Both sides of a second-order energy for a sech-type well in two-dimensional hyperbolic space

(a) A particle in two-dimensional hyperbolic space of curvature −1 has H = −∇² + V with V = −12 sech²r (ħ²/2m = 1), where r is the distance from a fixed point. E₀ is its lowest energy. The ground state has no node, so work among radial states. Here ∇²ψ = ψ″ + ψ′ coth r, with weight sinh r. Put y = sech²r ∈ (0, 1], so that y′ = −2y tanh r, tanh²r = 1 − y and V = −12y. Adding εO to V, with O = y and small ε > 0, changes E₀ by ε⟨O⟩ − ε²χ to second order. Enclose χ.
(b) As in (a), with V = −20 sech²r (which becomes −20y).

Bounds are rounded outwards (lower ones down, upper ones up). Percentages come from the rounded numbers as printed.

(a) This is the Pöschl–Teller problem, with the state φ = sech³r and a gap Δ = 6 above it in its sector. Averaging over the normalized φ², ⟨yⁿ⁺¹⟩/⟨yⁿ⟩ = (2n + 5)/(2n + 7), so ⟨y⟩ = 5/7 and ⟨y²⟩ = 5/9. Then Q = O − ⟨O⟩ = y − 5/7 has the variance ⟨25/49 − 10y/7 + y²⟩ = 25/49 − 50/49 + 5/9 = 20/441, and χ = (Qφ, (H − E₀)⁻¹Qφ) ≤ ⟨Q²⟩/Δ = 10/1323 < 0.00756.

For any g let J = 2⟨gQ⟩ − ⟨g′²⟩, with g′ = dg/dr, and Rφ = Qφ − (H − E₀)gφ. Then ⟨R⟩ = 0 and χ − J = (Rφ, (H − E₀)⁻¹Rφ), so J ≤ χ ≤ J + ⟨R²⟩/Δ.

Take g = y/8, so that R = −5/7 + 11y/4 − 9y²/4. With ⟨y³⟩ = 5/11 and ⟨y⁴⟩ = 5/13 as well,
  ⟨gQ⟩ = ⟨−5y/56 + y²/8⟩ = −25/392 + 5/72 = 5/882
  ⟨g′²⟩ = ⟨y²/16 − y³/16⟩ = 5/144 − 5/176 = 5/792
  ⟨R²⟩ = ⟨25/49 − 55y/14 + 1207y²/112 − 99y³/8 + 81y⁴/16⟩ = 25/49 − 275/98 + 6035/1008 − 45/8 + 405/208 = 305/22932
so χ ≥ 5/441 − 5/792 = 65/12936 > 0.00502 and χ ≤ 65/12936 + 305/137592 = 1370/189189 < 0.00725.

So 0.00502 ≤ χ ≤ 0.00725, a gap of 38% of χ itself. Numerically (uncertified) χ ≈ 0.005831. On the same scale the lower bound misses it by 14%, and the upper bounds 0.00756 and 0.00725 by 30% and 24%.

(b) This is the Pöschl–Teller problem, with the state φ = sech⁴r and a gap Δ = 10 above it in its sector. Averaging over the normalized φ², ⟨yⁿ⁺¹⟩/⟨yⁿ⟩ = (2n + 7)/(2n + 9), so ⟨y⟩ = 7/9 and ⟨y²⟩ = 7/11. Then Q = O − ⟨O⟩ = y − 7/9 has the variance ⟨49/81 − 14y/9 + y²⟩ = 49/81 − 98/81 + 7/11 = 28/891, and χ = (Qφ, (H − E₀)⁻¹Qφ) ≤ ⟨Q²⟩/Δ = 14/4455 < 0.00315.

Take g = y/12, so that R = −7/9 + 5y/2 − 11y²/6. With ⟨y³⟩ = 7/13 and ⟨y⁴⟩ = 7/15 as well,
  ⟨gQ⟩ = ⟨−7y/108 + y²/12⟩ = −49/972 + 7/132 = 7/2673
  ⟨g′²⟩ = ⟨y²/36 − y³/36⟩ = 7/396 − 7/468 = 7/2574
  ⟨R²⟩ = ⟨49/81 − 35y/9 + 983y²/108 − 55y³/6 + 121y⁴/36⟩ = 49/81 − 245/81 + 6881/1188 − 385/78 + 847/540 = 287/57915
so χ ≥ 14/2673 − 7/2574 = 175/69498 > 0.00251 and χ ≤ 175/69498 + 287/579150 = 238/78975 < 0.00302.

So 0.00251 ≤ χ ≤ 0.00302, a gap of 19% of χ itself. Numerically (uncertified) χ ≈ 0.002743. On the same scale the lower bound misses it by 8.5%, and the upper bounds 0.00315 and 0.00302 by 15% and 10%.